Delsarte–Yudin and Cohn–Woo three-point bounds for 22 particles on the sphere S⁴ with the Yukawa repulsion exp(−3r)/r

N = 22 classical particles lie on the unit sphere in ℝ⁵, and r is the chord between two. The energy E sums exp(−3r)/r over all 231 pairs, and E₀ is its minimum.

Bounds are rounded outwards (lower ones down, upper ones up). The percentages that pairs and triples leave or close come from the printed bounds, and shares of the slack are rounded so that they add up.

Write exp(−3r)/r as f(t), with t = x·y = 1 − r²/2. The zonal polynomials of S⁴ are P₁ = t, P₂ = (5t² − 1)/4, P₃ = (7t³ − 3t)/4, P₄ = (21t⁴ − 14t² + 1)/8, P₅ = (33t⁵ − 30t³ + 5t)/8, … By the addition theorem, each structure factor S_k = 1 + (1/11) Σ_pairs P_k(t) is a sum of squares. For h = Σ c_k P_k,
E = 242 c₀ − 11 h(1) + Σ_pairs (f − h) + 11 Σ_(k≥1) c_k S_k,
so E₀ ≥ 242 c₀ − 11 h(1) if h ≤ f and c₁, c₂, … ≥ 0.

Where should h touch f? The uniform moments are ⟨t^j⟩ = 0, 1/5, 0, 3/35, 0, … If S₁ to S_m vanished, a particle's 21 partners would have Σ t^j = 22⟨t^j⟩ − 1 = −1, 17/5, −1, 31/35, −1, … up to j = m. Rule m, the Gauss or Radau quadrature for these sums, puts w partners at each root t of a polynomial. As f's derivatives are nonnegative, its Hermite interpolant there is an h ≤ f. Each has c_k ≥ 0, and proves E₀ ≥ 11 Σ w f. The last column is the rule's own 1 + Σ w P_(m+1)(t), which no real configuration can make negative. All entries are calculated from the unrounded t and w.
m | polynomial | t (w) | f(t) | lower bound | S_(m+1)
1 | 21t + 1 | −1/21 (21) | 0.008984 | 2.07 | −4.2
2 | (t + 1)(25t − 3) | −1 (3.14), 3/25 (17.86) | 0.001239, 0.01409 | 2.809 | −3.7
3 | 20t² + 5t − 3 | −0.532 (8.5), 0.282 (12.5) | 0.002994, 0.02291 | 3.4298 | −0.33
4 | (t + 1)(21t² + 4t − 3) | −1 (0.31), −0.485 (8.7), 0.295 (11.99) | 0.001239, 0.003298, 0.02386 | 3.4666 | 2.0
At m = 5, 7t³ + 35t² + 7t − 5 has a root outside (−1, 1). Rule 4 has S₆ = 2.6, S₇ = −0.42, S₈ = 0.69, S₉ = 1.1, S₁₀ = 1.4. Imposing S_k ≥ 0 up to k = 18 gives 3.4694.

For an explicit h of degree 4, round the nodes to −1, −0.5, −0.5, 0.3, 0.3 (doubled where h is tangent). Calculated unrounded and shown to 6 decimals, f's divided differences are
order 0: 0.001239, 0.003197, 0.003197, 0.024285, 0.024285
order 1: 0.003916, 0.006604, 0.02636, 0.078921
order 2: 0.005376, 0.024696, 0.065701
order 3: 0.014862, 0.051257
order 4: 0.027997
h = 0.001239 + 0.003916(t + 1) + 0.005376(t + 1)(t + 0.5) + 0.014862(t + 1)(t + 0.5)² + 0.027997(t + 1)(t + 0.5)²(t − 0.3)
= 0.009459 + 0.027056t + 0.053296t² + 0.062456t³ + 0.027997t⁴
= 0.022518 + 0.053823 P₁ + 0.057569 P₂ + 0.035689 P₃ + 0.010665 P₄.
Here f − h = (t + 1)(t + 0.5)²(t − 0.3)² f⁽⁵⁾(ξ)/120 ≥ 0, h(1) = 0.180264 and E₀ ≥ 3.466.

Could real particles follow rule 4? Call its shells A, B, C. The polynomials ℓ_a = Σ ℓ_ak P_k that are 1 on shell a and 0 on the others are 0.0857 + 0.2857 P₁ + 1.2 P₂, 0.2355 − 1.7572 P₁ − 1.9927 P₂, 0.6788 + 1.4715 P₁ + 0.7927 P₂. Sums of their products would be uniform averages, so a pair in shell c, at t, would carry 22 Σ ℓ_ak ℓ_bk P_k(t)/n_k − ℓ_a(1)δ_bc − ℓ_b(1)δ_ac triangles with the other sides a and b, where n_k = 1, 5, 14 counts harmonics. The table uses the unrounded t and ℓ, and takes each triangle on one of its sides.
ab on c | Gram determinant | count
AA on A | −4 | −1.078
AB on A | −2.205 | 2.41
AC on A | −0.498 | −2.018
BB on A | −0.941 | −6.127
BC on A | −0.036 | 12.412
CC on A | −0.347 | 1.597
BB on B | 0.066 | 1.934
BC on B | 0.581 | 5.983
CC on B | 0.507 | 5.559
CC on C | 0.791 | 6.917
The count is negative for AA on A, AC on A and BB on A. The count is positive, although a negative determinant forbids the triangle, for AB on A, BC on A and CC on A.

For three distinct particles x, y, z let u = x·y, v = x·z, p = y·z − uv and q = (1 − u²)(1 − v²). The zonal polynomials of the azimuths about x become Q₀ = 1, Q₁ = p, Q₂ = (4p² − q)/3, Q₃ = 2p³ − pq, Q₄ = (16p⁴ − 12p²q + q²)/5, Q₅ = (16p⁵ − 16p³q + 3pq²)/3, … Averaged over triples, M_k[i, j] = 20⟨u^i v^j Q_k⟩ + ⟨u^(i+j) (1 − u²)^k⟩ is positive semidefinite, by the same addition theorem, and the Gram determinant requires q ≥ p². A semidefinite program adds this up to total degree D, and interval arithmetic verifies its bound.
D | moments | nearest shells t (w) with w > 0.06, uncertified | lower bound | seconds
8 | 40 | −0.78 (1.2), −0.45 (8), 0.29 (10.5), 0.35 (1.3) | 3.4773 | 0.1
10 | 66 | −0.77 (0.9), −0.49 (6.9), −0.19 (1.5), 0.3 (11.5), 0.54 (0.1) | 3.4864 | 0.5
12 | 101 | …, −0.79 (0.3), −0.59 (4.6), −0.35 (4.1), 0.08 (1.1), 0.31 (10.8) | 3.4891 | 0.8
14 | 146 | …, −0.58 (4.5), −0.37 (3.8), −0.1 (0.6), 0.24 (4.6), 0.33 (7) | 3.4913 | 9.2
16 | 203 | …, −0.45 (3.7), −0.25 (1.9), 0.19 (1.3), 0.29 (7.8), 0.36 (2.6) | 3.4922 | 27

The best of 1000 numerical descents has, numerically, 4 kinds of site (9 + 6 + 6 + 1), with t from −0.63 to 0.447. Its verified energy gives 3.4922 ≤ E₀ ≤ 3.5197. Pairs alone leave 1.4% of the upper bound. Triples close 15.7% of that at D = 8, 33.8% at D = 10, 39.2% at D = 12, 43.5% at D = 14 and 45.3% at D = 16, leaving 0.78%.

At D = 10 the gain over pairs (uncertified) falls to 81% without M₀, 19% without M₁, 44% without M₂ and 26% without M₃. It stays above 95% without any one of q ≥ p², M₄ and M₅. At D = 16, S₁ to S₈ are 0, 0.00039, 0.00019, 0.025, 2.2, 1.9, 0.27, 0.59 in the relaxed optimum (where 0 means under 10⁻⁴) and 4.6×10⁻⁵, 0.0016, 0.0068, 0.028, 2.4, 1.6, 0.33, 0.83 in the trial. On the trial, the certificate's slack comes from penalized triangles (41%), M₃ (22%), M₀ (14%), M₂ (9%), M₄ (7%), M₁ (6%) and smaller terms (1%). No pair's slack can exceed the gap, so interval bounds on it show that a ground state has every r ≥ 0.47.